Closing an energy window from both sides: 6 electrons in 5 orbitals of the molecule C₂H₆FN (SMILES CNCF) with its H5–C1–N–C3 dihedral at 90°

The molecule C₂H₆FN (SMILES CNCF, with its heavy atoms numbered from the left), turned about its C1–N bond so that the dihedral H5–C1–N–C3 is 90° (from 59°). Bond lengths in Å: C1–N 1.45; C1–H5 1.09. We keep 6 electrons in 5 localized RHF/6-31G orbitals, and freeze the other 28. Filled in the mean field: 1 = σ(C1–N), 2 = σ(C1–H5), 3 = sp(N). Empty: 4 = σ*(C1–N), 5 = σ*(C1–H5).

H = Σ h_pq E_pq + ½ Σ (pq|rs)(E_pq E_rs − δ_qr E_ps), where E_pq = a_p†a_q + b_p†b_q, and a and b annihilate up and down electrons. Our bounds are for this finite model, defined by these rounded integrals, with h_pq = h_qp, (pq|rs) = (qp|rs) = (rs|pq) and all others zero. Repulsion integrals under 10 were replaced by their mean field. All energies are in millihartree.
h11 = −3352, h22 = −2683, h33 = −2718, h44 = −2366, h55 = −1815, h12 = −138, h13 = −154, h14 = 153, h15 = −47, h23 = −62, h24 = −124, h25 = −226, h34 = 77, h35 = −1, h45 = −67
(11|11) = 735, (11|22) = 397, (11|33) = 522, (11|44) = 663, (11|55) = 403, (22|22) = 686, (22|33) = 273, (22|44) = 429, (22|55) = 633, (33|33) = 693, (33|44) = 495, (33|55) = 273, (44|44) = 655, (44|55) = 435, (55|55) = 632
(12|12) = 14, (13|13) = 39, (14|14) = 169, (15|15) = 15, (24|24) = 23, (25|25) = 158, (34|34) = 27, (45|45) = 23
(11|12) = 18, (11|13) = 13, (11|14) = −59, (11|23) = 12, (11|24) = 33, (11|25) = 89, (11|34) = −25, (11|45) = 12, (22|12) = 18, (22|13) = 15, (22|14) = 88, (22|15) = 24, (22|23) = −12, (22|24) = 10, (22|34) = −14, (22|35) = 18, (22|45) = 16, (33|13) = 36, (33|14) = −141, (33|24) = 24, (33|25) = 30, (33|34) = −11, (33|35) = −35, (33|45) = 12, (44|12) = 13, (44|14) = −25, (44|24) = 24, (44|25) = 104, (44|34) = −20, (55|12) = 11, (55|14) = 91, (55|15) = 17, (55|23) = −11, (55|25) = −13, (55|34) = −14, (55|35) = 20
(12|15) = 12, (12|24) = 16, (12|45) = 15, (13|14) = −11, (13|34) = −26, (14|25) = 38, (14|35) = 17, (15|24) = 14, (15|45) = 17, (24|45) = 20

We want a narrow window on the energy E of the lowest singlet. Is the lower bound or the trial state more at fault? The variational 2-RDM (two-electron reduced density matrix) lower bound, or bootstrap, is a semidefinite program. Its unknowns are the one- and two-body moments (expectation values), and it minimizes ⟨H⟩ under conditions that the true state meets. The moments that it finds, the minimizer, need not be those of any state. They can be taken real, and averaged over spin rotations. We start with the sum rules ⟨N⟩ = 6, ⟨E_pq N⟩ = 6⟨E_pq⟩ and ⟨S²⟩ = 0, and with ⟨O†O⟩ ≥ 0 for every O that removes two electrons (the P condition), adds two (Q) or moves one (G). At each step we try further conditions, going on to larger ones, up to a limit, if none gains much. We shortlist them by their results, and from that list keep the cheapest that gains at least nine tenths as much as the best. We then try some larger trial states, and take the smallest that would gain more than that condition did. As if full CI were out of reach, we allow at most 42 coefficients.

For orbital 1, say, α1 = a1†a1, β1 = b1†b1, α1′ = 1 − α1, n1 = E11, m1 = 2 − n1, S1 is its spin, and z1 and d1 project on zero and double occupation. A configuration lists the number of electrons in each orbital. The upper bound comes from a cheap configuration-interaction (CI) trial state, here CI in the configurations 22200, 02220 and 20202, at −10759.073. Its main configurations, with their weights rounded down, are 22200 98.4%, 20202 0.81%, 02220 0.74%. We start from the minimizer's likeliest configuration, and add others, now and later, in order of their gains in perturbation theory. Numbers are computed in floating point unless they are called proved. Proved bounds are rounded outwards. Unproved energies and gains can be off by 1 in their last digit, as we round them so that they add up. Working uses the printed numbers, an expectation value given without working uses the unrounded moments, and a 0 may be a small number rounded.

Step 1. P, Q and G give −10763.795, which leaves a gap of 4.722. We show a few of the moments, rounded, in units of 10⁻⁴. We mostly pick ones that differ a lot from the trial state's, or that a test below depends on.
moment | meaning | trial state | minimizer
m2n4 | holes in σ(C1–H5) times electrons in σ*(C1–N) | 0 | 45
m2n5 | holes in σ(C1–H5) times electrons in σ*(C1–H5) | 327 | 368
n4n5 | electrons in σ*(C1–N) times electrons in σ*(C1–H5) | 0 | 47
E21² | a pair from σ(C1–N) to σ(C1–H5) | 0 | 44
E52² | a pair from σ(C1–H5) to σ*(C1–H5) | −1795 | −1873
E12E54 | electrons from σ(C1–H5) to σ(C1–N) and from σ*(C1–N) to σ*(C1–H5) | 0 | −126
E41E52 | electrons from σ(C1–N) to σ*(C1–N) and from σ(C1–H5) to σ*(C1–H5) | 0 | −474
Against the trial state, the minimizer changes the terms of H that move no electrons by +5.27. Among the others, it saves most on moving two electrons from σ(C1–N) and σ(C1–H5) to σ*(C1–N) and σ*(C1–H5) (−4.21).
With K = n4 + n5 electrons excited, ⟨K(K − 1)⟩/⟨K⟩ would be 1 for double excitations alone. It is 1.00 in the trial state and 1.21 in the minimizer, whose excitations come in larger bunches.

Erdahl's T1 condition is ⟨O†O + OO†⟩ ≥ 0 for any sum O of products of three annihilators. The three-body terms cancel. T2 is like T1, but for products of a creator followed by two annihilators. The negative eigenvalues of the whole T1 matrix, over spin orbitals, add up to −110 in those units, with most weight on products of the orbitals 245 (18%), 124 (13%), 125 (13%) and 145 (12%). Those of T2 add up to −676, led by 1†25 (7%), 4†25 (6%), 4†14 (6%) and 5†14 (6%).

To find the numbered tests, we scan thousands of simple inequalities at the minimizer, and pick a few that it breaks, favouring short ones with a large estimated gain.

(1) This tests the amplitude for moving two electrons from σ(C1–H5) and σ*(C1–N) to σ(C1–N) and σ*(C1–H5) with the T2 operators u = E12a5, v = E45a5 and w = E21a5, writing (u,v) for ⟨u†v + vu†⟩.
(u,u) = ⟨m2 − ½ m1m2 + ½ m1n5 − ½ m2n5 − 2 S1·S2⟩ = 186 − ½(37) + ½(38) − ½(368) − 2(−3) = 8.5
(v,v) = ⟨½ n4 + d5 − ½ n4n5⟩ = ½(180) + 90 − ½(47) = 156.5
(w,w) = ⟨m1 − ½ m1m2 − ½ m1n5 + ½ m2n5 − 2 S1·S2⟩ = 172 − ½(37) − ½(38) + ½(368) − 2(−3) = 324.5
(u,v) = ⟨½ E12E54⟩ = ½(−126) = −63
(u,w) = ⟨E21²⟩ = 44
(v,w) = ⟨½ E21E54⟩ = ½(−5) = −2.5
For O = 7u + 3v − w, (O,O) = 49(8.5) + 9(156.5) + 324.5 + 42(−63) − 14(44) − 6(−2.5) = −1097.5, which is impossible. The trial state gives 1716. Mixing in 1097.5/2813.5 ≈ 39% of the trial state would repair it, so alone it can close at most that much of the gap.

(2) This tests the amplitude for moving two electrons from σ(C1–H5) and σ*(C1–N) to σ(C1–N) and σ*(C1–H5) with the T2 operators u = b1†a1a4, v = b1†a2a5 and w = b2†a1a5.
(u,u) = ⟨α1β1′α4 + α1′β1α4′⟩ = ⟨½ m1 − z1 + ⅔ S1·S4⟩ = ½(172) − 81 + ⅔(−5) ≈ 1.7
(v,v) = ⟨β1′α2α5 + β1α2′α5′⟩ = ⟨½ m2 − ¼ m1m2 + ¼ m1n5 − ¼ m2n5 + ⅓ S1·S2 + ⅓ S1·S5 + ⅓ S2·S5⟩ = ½(186) − ¼(37) + ¼(38) − ¼(368) + ⅓(−3) + ⅓(1) + ⅓(−3) ≈ −0.4, which is already impossible
(w,w) = ⟨α1β2′α5 + α1′β2α5′⟩ = ⟨½ m1 − ¼ m1m2 − ¼ m1n5 + ¼ m2n5 + ⅓ S1·S2 + ⅓ S1·S5 + ⅓ S2·S5⟩ = ½(172) − ¼(37) − ¼(38) + ¼(368) + ⅓(−3) + ⅓(1) + ⅓(−3) ≈ 158
(u,v) = ⟨a2†a5†a4a1⟩ = ⟨⅙ E21E54 − ⅙ E51E24⟩ = ⅙(−5) − ⅙(−4) ≈ −0.2
(u,w) = ⟨−a5†b1†b2a4⟩ = ⟨−⅓ E12E54 − ⅙ E52E14⟩ = −⅓(−126) − ⅙(85) ≈ 27.8
(v,w) = ⟨−a2†b2†b1a1⟩ = ⟨−½ E21²⟩ = −½(44) = −22
For O = 4u − 3v − w, (O,O) = 16(1.7) + 9(−0.4) + 158 − 24(−0.2) − 8(27.8) + 6(−22) = −168, which is impossible. The trial state gives 156. So alone it can close at most 168/324 ≈ 52% of the gap.

Braces limit O to some orbitals. Three sets in braces give the orbitals for each of O's three factors. Doublet or quartet limits O to that spin. We can ask that a few orbitals have a positive reduced density matrix, with only the electron numbers and spins that the other orbitals can complete. Its higher moments are new unknowns, shared with any other condition on those orbitals.
A condition's cost is its number of Lagrange multipliers: one for an equation or inequality, and r(r + 1)/2 for each spin block with r rows, which makes 1000 for P, Q and G. Its least eigenvalue is that of its matrix at the current minimizer, in the moments' units, with a row for each distinct product of operators. Its gain is the rise in the bound when we add it and solve again. A density matrix has a row for each allowed state. Higher moments are chosen to make the least eigenvalue as large as possible, even where kept conditions share them.
To search for good orbitals for a type of condition, we estimate the gains of many choices, solve with up to three of the most promising, and list the best. Other candidates may just take the orbitals of a numbered test. In all we solve with 14 conditions, and list 8.
condition | cost | least eigenvalue | gain
(2) alone | 1 | – | 0.659
(1) alone | 1 | – | 0.463
(1) with any coefficients | 6 | −19 | 0.495
(2) with any coefficients | 6 | −6.6 | 0.714
density matrix of {2,4} | 15 | −0.83 | 0.035
T1 on {2,4,5} | 37 | −3.5 | 0.127
T1 on {1,2}{4,5}{4,5} | 39 | −9.9 | 0.733
quartet T1 | 55 | 0 | 0.000
We keep (2) with any coefficients, and the gap falls to 4.008.

We can also lower the upper bound. The trial state has 3 coefficients, one for each spin-adapted configuration, and we try some with more.
trial state | coefficients | fall in energy
the same CI with 11211 and 12111 added | 7 | 2.180
CISD (up to two electrons moved from 22200) | 28 | 3.160
multireference CISD (up to two electrons moved from 22200 or 20202) | 39 | 3.438
CI with at most two singly occupied orbitals | 40 | 1.186
We move to the same CI with 11211 and 12111 added, at −10761.253, and the gap falls to 1.828.

Step 2.
moment | meaning | trial state | minimizer
d4 | σ*(C1–N) doubly occupied | 73 | 83
m2n4 | holes in σ(C1–H5) times electrons in σ*(C1–N) | 9 | 51
n4n5 | electrons in σ*(C1–N) times electrons in σ*(C1–H5) | 11 | 50
E52² | a pair from σ(C1–H5) to σ*(C1–H5) | −1780 | −1853
E12E54 | electrons from σ(C1–H5) to σ(C1–N) and from σ*(C1–N) to σ*(C1–H5) | −98 | −124
⟨K(K − 1)⟩/⟨K⟩ is 1.20, against 1.00 in the trial state.

The negative eigenvalues of T1 add up to −90, led by 245 (17%), 124 (14%), 125 (12%) and 255 (9%). Those of T2 add up to −563, led by 5†14 (7%), 1†25 (6%), 4†25 (6%) and 4†14 (5%).

(3) This tests the amplitude for moving two electrons from σ(C1–H5) and σ*(C1–N) to σ(C1–N) and σ*(C1–H5) with the T2 operators u = E54a1, v = E21a1 and w = E45a1.
(u,u) = ⟨n4 − ½ m1n4 + ½ m1n5 − ½ n4n5 − 2 S4·S5⟩ = 177 − ½(322) + ½(37) − ½(50) − 2(−5) = 19.5
(v,v) = ⟨½ m2 + z1 − ½ m1m2⟩ = ½(187) + 76 − ½(34) = 152.5
(w,w) = ⟨n5 + ½ m1n4 − ½ m1n5 − ½ n4n5 − 2 S4·S5⟩ = 191 + ½(322) − ½(37) − ½(50) − 2(−5) = 318.5
(u,v) = ⟨½ E12E54⟩ = ½(−124) = −62
(u,w) = ⟨E54²⟩ = 21
(v,w) = ⟨½ E21E54⟩ = ½(−10) = −5
For O = 15u + 6v − w, (O,O) = 225(19.5) + 36(152.5) + 318.5 + 180(−62) − 30(21) − 12(−5) = −1534, which is impossible. The trial state gives 736.

(4) This tests the amplitude for moving two electrons from σ(C1–H5) and σ*(C1–N) to σ(C1–N) and σ*(C1–H5) with the T2 operators u = b4†a1a4 and v = b5†a2a4.
(u,u) = ⟨α1α4β4′ + α1′α4′β4⟩ = ⟨½ n4 − d4 + ⅔ S1·S4⟩ = ½(177) − 83 + ⅔(−6) = 1.5
(v,v) = ⟨α2α4β5′ + α2′α4′β5⟩ = ⟨½ n4 − ¼ m2n4 + ¼ m2n5 − ¼ n4n5 + ⅓ S2·S4 + ⅓ S2·S5 + ⅓ S4·S5⟩ = ½(177) − ¼(51) + ¼(362) − ¼(50) + ⅓(3) + ⅓(−3) + ⅓(−5) ≈ 152
(u,v) = ⟨−a1†b5†b4a2⟩ = ⟨−⅓ E12E54 − ⅙ E52E14⟩ = −⅓(−124) − ⅙(89) = 26.5
For O = 6u − v, (O,O) = 36(1.5) + 152 − 12(26.5) = −112, which is impossible. The trial state gives 11.1.

T2′ extends T2 by letting each of its two squares add its own single annihilators, on any of the same orbitals, to O.
We solve with 31 conditions, and list 9. From a long list like this one we also drop some at random, but never the best of all.
condition | cost | least eigenvalue | gain
(3) with any coefficients | 6 | −5.9 | 0.012
T1 on {1,2}{4,5}{4,5} | 39 | −5.2 | 0.097
(4) for every choice of orbitals | 120 | – | 0.109
(3) for every choice of orbitals | 120 | – | 0.026
T2′ on {2,4}†{1,2}{2,5} | 274 | −3.5 | 0.108
T1 on {1,2}{2,4,5}{3,4,5} | 370 | −7.3 | 0.247
density matrix of {1,2,4,5} | 475 | −0.82 | 0.508
all of T1 | 875 | −8.2 | 0.482
T2′ on {1,2,4,5}†{2,5}{1,2,5} | 898 | −8.6 | 0.253
We keep the density matrix of {1,2,4,5}, and the gap falls to 1.320.

trial state | coefficients | fall in energy
the same CI with 22020 and 00222 added | 9 | 0.605
CI with no singly occupied orbital (DOCI) | 10 | −1.372
the same CI with 22020, 00222, 20220 and 11202 added | 11 | 0.866
the same CI with 22020, 00222, 20220, 11202, 12120, 11220, 02202 and 21102 added | 15 | 1.150
We move to the same CI with 22020 and 00222 added, at −10761.858, and the gap falls to 0.715.

Step 3.
moment | meaning | trial state | minimizer
m1 | holes in σ(C1–N) | 159 | 166
m2 | holes in σ(C1–H5) | 174 | 180
n4 | electrons in σ*(C1–N) | 164 | 173
E21 | an electron from σ(C1–N) to σ(C1–H5) | 0 | 18
E42² | a pair from σ(C1–H5) to σ*(C1–N) | 0 | −190
Against the trial state, the minimizer changes the terms of H that move no electrons by +1.45. Among the others, it saves most on moving a pair from σ(C1–H5) to σ*(C1–N) (−0.44), then an electron from σ(C1–N) to σ(C1–H5) (−0.35), then a pair from σ(C1–N) to σ*(C1–N) (−0.32).

The negative eigenvalues of T1 add up to −2, led by 255 (22%), 145 (15%), 144 (13%) and 245 (9%). Those of T2 add up to −21, led by 3†13 (6%), 1†14 (5%), 3†34 (5%) and 3†35 (5%).

We solve with 11 conditions, and list 7.
condition | cost | least eigenvalue | gain
quartet T1 | 55 | 0 | 0.000
T1 on {1,2,3}{2,4,5}{2,4,5} | 328 | −0.34 | 0.005
density matrix of {1,2,3,5} | 475 | −0.03 | 0.031
all of T1 | 875 | −0.48 | 0.022
T2′ on {1,2,3,4}†{4,5}{3,4,5} | 981 | −0.22 | 0.011
quartet T2 | 1275 | −0.46 | 0.028
T2 on {1,2,3,4}†{1,3,5}{2,4,5} | 2874 | −0.26 | 0.010
The last addition has cut the gain of all of T1 from 0.482 to 0.022. We keep the density matrix of {1,2,3,5}, and the gap falls to 0.684.

trial state | coefficients | fall in energy
CI with a fixed number of electrons in each group of orbitals (2 in {1,4}, 2 in {2,5}, 2 in {3}) | 10 | −0.713
the same CI with 20220, 12120, 11202 and 11220 added | 13 | 0.438
the same CI with 20220, 12120, 11202, 11220, 02202, 12210, 21102 and 22101 added | 17 | 0.619
multireference CISD (up to two electrons moved from 22200 or 20202) | 39 | 0.653
We move to the same CI with 20220, 12120, 11202 and 11220 added, at −10762.296, and the gap falls to 0.246.

We stop here, as the gap is under 0.3.

These three additions cost 956. Leaving out each addition in turn would lose 0.000, 0.235 and 0.031. So (2) with any coefficients could now be dropped. For comparison, with the last trial state, P, Q and G would leave 0.303 with all of T1 at a cost of 875, or 0.232 with all of T2′ at a cost of 10455.

For the conditions that we kept, the Lagrange multipliers write H as a constant plus terms with nonnegative expectation values (a sum-of-squares certificate, too long to print). Rounding them and the trial state, checking in exact arithmetic and rounding the result outwards proves −10762.542 ≤ E ≤ −10762.296.
Evaluating the certificate in the trial state shows where the remaining gap is, rounded so as to add up: 0.017 in Q, 0.042 in G, 0.058 in the density matrix of {1,2,4,5} and 0.129 in the density matrix of {1,2,3,5}. The other conditions have under 0.001 each. Full CI, which is affordable here, gives −10762.527, so 0.231 of the gap is the trial state's own error.